Relaxation rate of a kinetically constrained spin chain

In equilibrium the sites of an infinite chain independently hold 0 or 1, with probabilities 2/3 and 1/3. Site i is redrawn at rate 1 in the surroundings 0·1, 1·1 and at rate 3 in the surroundings 1·0 (the dot is site i), and is frozen otherwise. Bound the generator's gap Δ.

All bounds are rounded outwards (lower ones down, upper ones up). The percentage width comes from the printed bounds.

Minus the generator is H = Σhᵢ, where hᵢ = g(1 − average over site i), and the rate g depends on the context, which is written with a dot for that site. A site with 1 on its right is always mobile, so that string can spread to free any site, and only constants are invariant.

On 2 free sites (in parentheses) between fixed ones, the nonzero blocks of H are
0(00,01,10,11)1: [[1,−1,0,0], [−2,3,0,−1], [0,0,1,−1], [0,−2,−2,4]]/3, characteristic polynomial x(x − 1)(3x² − 6x + 1), eigenvalues 0, (3 − √6)/3, 1, (3 + √6)/3
0(01,10,11)0: [[1,0,−1], [0,3,−3], [−2,−6,8]]/3, characteristic polynomial x(3x² − 12x + 5), eigenvalues 0, (6 − √21)/3, (6 + √21)/3
1(00,01,10,11)0: [[3,0,−3,0], [0,1,0,−1], [−6,0,9,−3], [0,−2,−6,8]]/3, characteristic polynomial x(3x³ − 21x² + 35x − 9), eigenvalues 0, 0.313, 2.08, 4.61
1(00,01,10,11)1: [[4,−1,−3,0], [−2,3,0,−1], [−6,0,7,−1], [0,−2,−2,4]]/3, characteristic polynomial x(x − 1)(3x² − 15x + 16), eigenvalues 0, 1, (15 − √33)/6, (15 + √33)/6

On 3 free sites, the slowest blocks of H are
0(000,001,010,011,100,101,110,111)1: [[1,−1,0,0,0,0,0,0], [−2,3,0,−1,0,0,0,0], [0,0,2,−1,0,0,−1,0], [0,−2,−2,5,0,0,0,−1], [0,0,0,0,4,−1,−3,0], [0,0,0,0,−2,3,0,−1], [0,0,−2,0,−6,0,9,−1], [0,0,0,−2,0,−2,−2,6]]/3, characteristic polynomial x(x − 1)(27x⁶ − 270x⁵ + 990x⁴ − 1668x³ + 1299x² − 398x + 28), eigenvalues 0, 0.0979, 0.514, 1, 1.21, …
1(000,001,010,011,100,101,110,111)0: [[3,0,0,0,−3,0,0,0], [0,4,0,−1,0,−3,0,0], [0,0,4,−3,0,0,−1,0], [0,−2,−6,9,0,0,0,−1], [−6,0,0,0,9,0,−3,0], [0,−6,0,0,0,7,0,−1], [0,0,−2,0,−6,0,11,−3], [0,0,0,−2,0,−2,−6,10]]/3, characteristic polynomial x(27x⁷ − 513x⁶ + 3870x⁵ − 14742x⁴ + 29631x³ − 29589x² + 12112x − 1404), eigenvalues 0, 0.186, 0.588, 1.88, 3.19, …

Upper bounds. A test function Σₓe^(ikx)uₓ gives Δ ≤ f/S, its Dirichlet form over its variance, per site. Below, [w] is 1 where the string w occurs and 0 elsewhere. For u = [000000] at k = 0, f sums probability × rate × |change|² over one direction of each move that contributes: 00000(1→0)1 32/2187 × 2/3 × 1; 1(1→0)00000 32/2187 × 2 × 1. S is the Fourier sum of the covariances at all distances, and both come from unrounded values. The best few distinct bounds from each length of string, with k the best multiple of π/2 or π/3 for each u:
u | mean | covariance at distance 0, 1, … | k | S | f | Δ ≤
[0] | 2/3 | 2/9 | 0 | 2/9 | 2/9 | 1
[00] | 4/9 | 20/81, 8/81 | 0 | 4/9 | 16/81 | 4/9
[01] | 2/9 | 14/81, −4/81 | 0 | 2/27 | 2/81 | 1/3
[000] | 8/27 | 152/729, 80/729, 32/729 | 0 | 376/729 | 32/243 | 12/47
[001] | 4/27 | 92/729, −16/729, −16/729 | π/2 | 124/729 | 32/243 | 24/31
[0000] | 16/81 | 1040/6561, 608/6561, 320/6561, 128/6561 | 0 | 3152/6561 | 64/729 | 36/197
[00000] | 32/243 | 0.114, 0.0704, 0.0412, 0.0217, … | 0 | 7840/19683 | 128/2187 | 36/245
[000000] | 64/729 | 0.0801, 0.0508, 0.0313, 0.0183, … | 0 | 0.308 | 256/6561 | 0.127
Optimizing u on 2, 3, 7, 9 sites (2, 4, 64, 256 parameters, 0.6 s) gives Δ ≤ 0.210, 0.131, 0.0624, 0.0523 at k = 0.

Lower bounds. Let εₘ be the least nonzero level of m consecutive terms with the worst fixed boundary. Terms more than 1 apart commute, so their products are ≥ 0, and ‖h‖ ≤ 3. Squaring the block and adding its translates, as Knabe did, then gives Δ ≥ (mεₘ − 3)/(m − 1), which no length below makes positive. More flexibly, a semidefinite program makes Σᵢⱼhᵢhⱼ/(m − |i − j|) − γΣhᵢ/m + Y⊗1 − 1⊗Y ≥ 0 on the block, where Y acts on the excited states of m − 1 terms, within each class of strings that they connect. Over all translates Y cancels and only distant products are missing, so H² ≥ γH and Δ ≥ γ.
m | largest matrix | εₘ ≥ | that boundary | unknowns in Y | γ | seconds
2 | 4 | 0.1835 | 0…1 | 3 | fails (≈ −0.83) | 0.02
3 | 8 | 0.0979 | 0…1 | 21 | fails (≈ −0.084) | 0.02
4 | 16 | 0.0636 | 0…1 | 105 | 0.00292 | 0.06
5 | 32 | 0.0466 | 0…1 | 465 | 0.00901 | 0.2
6 | 64 | 0.0368 | 0…1 | 1953 | 0.00920 | 3
7 | 128 | 0.0306 | 0…1 | 8001 | 0.00924 | 94
8 | 256 | 0.0264 | 0…1 | – | not run | 0.1

What mattered at m = 6. Each version of that inequality is limited by a worst block state (uncertified), whose products at distance 0, 1, … add up to about the best γ, in units of its energy. With Y = 0 it has 13, 25, 26, 21, 12, 3% of its energy on successive terms, whereas Y forces equal shares.
version | % of its energy in the leading contexts | products by distance | γ
Y = 0 | 1·0: 67, 1·1: 22, 0·1: 11 | 2.338, −2.892, 0.219, 0.028, 0.003, 0.0002 | none
no products beyond distance 1 | 1·0: 56, 1·1: 31, 0·1: 13 | 2.130, −2.424 | none
full | 0·1: 84, 1·1: 8, 1·0: 8 | 1.1565, −1.1989, 0.0476, 0.0037, 0.0003, ≈0 | 0.00920

So 0.00924 ≤ Δ ≤ 0.0523, a width of 82% of the upper bound.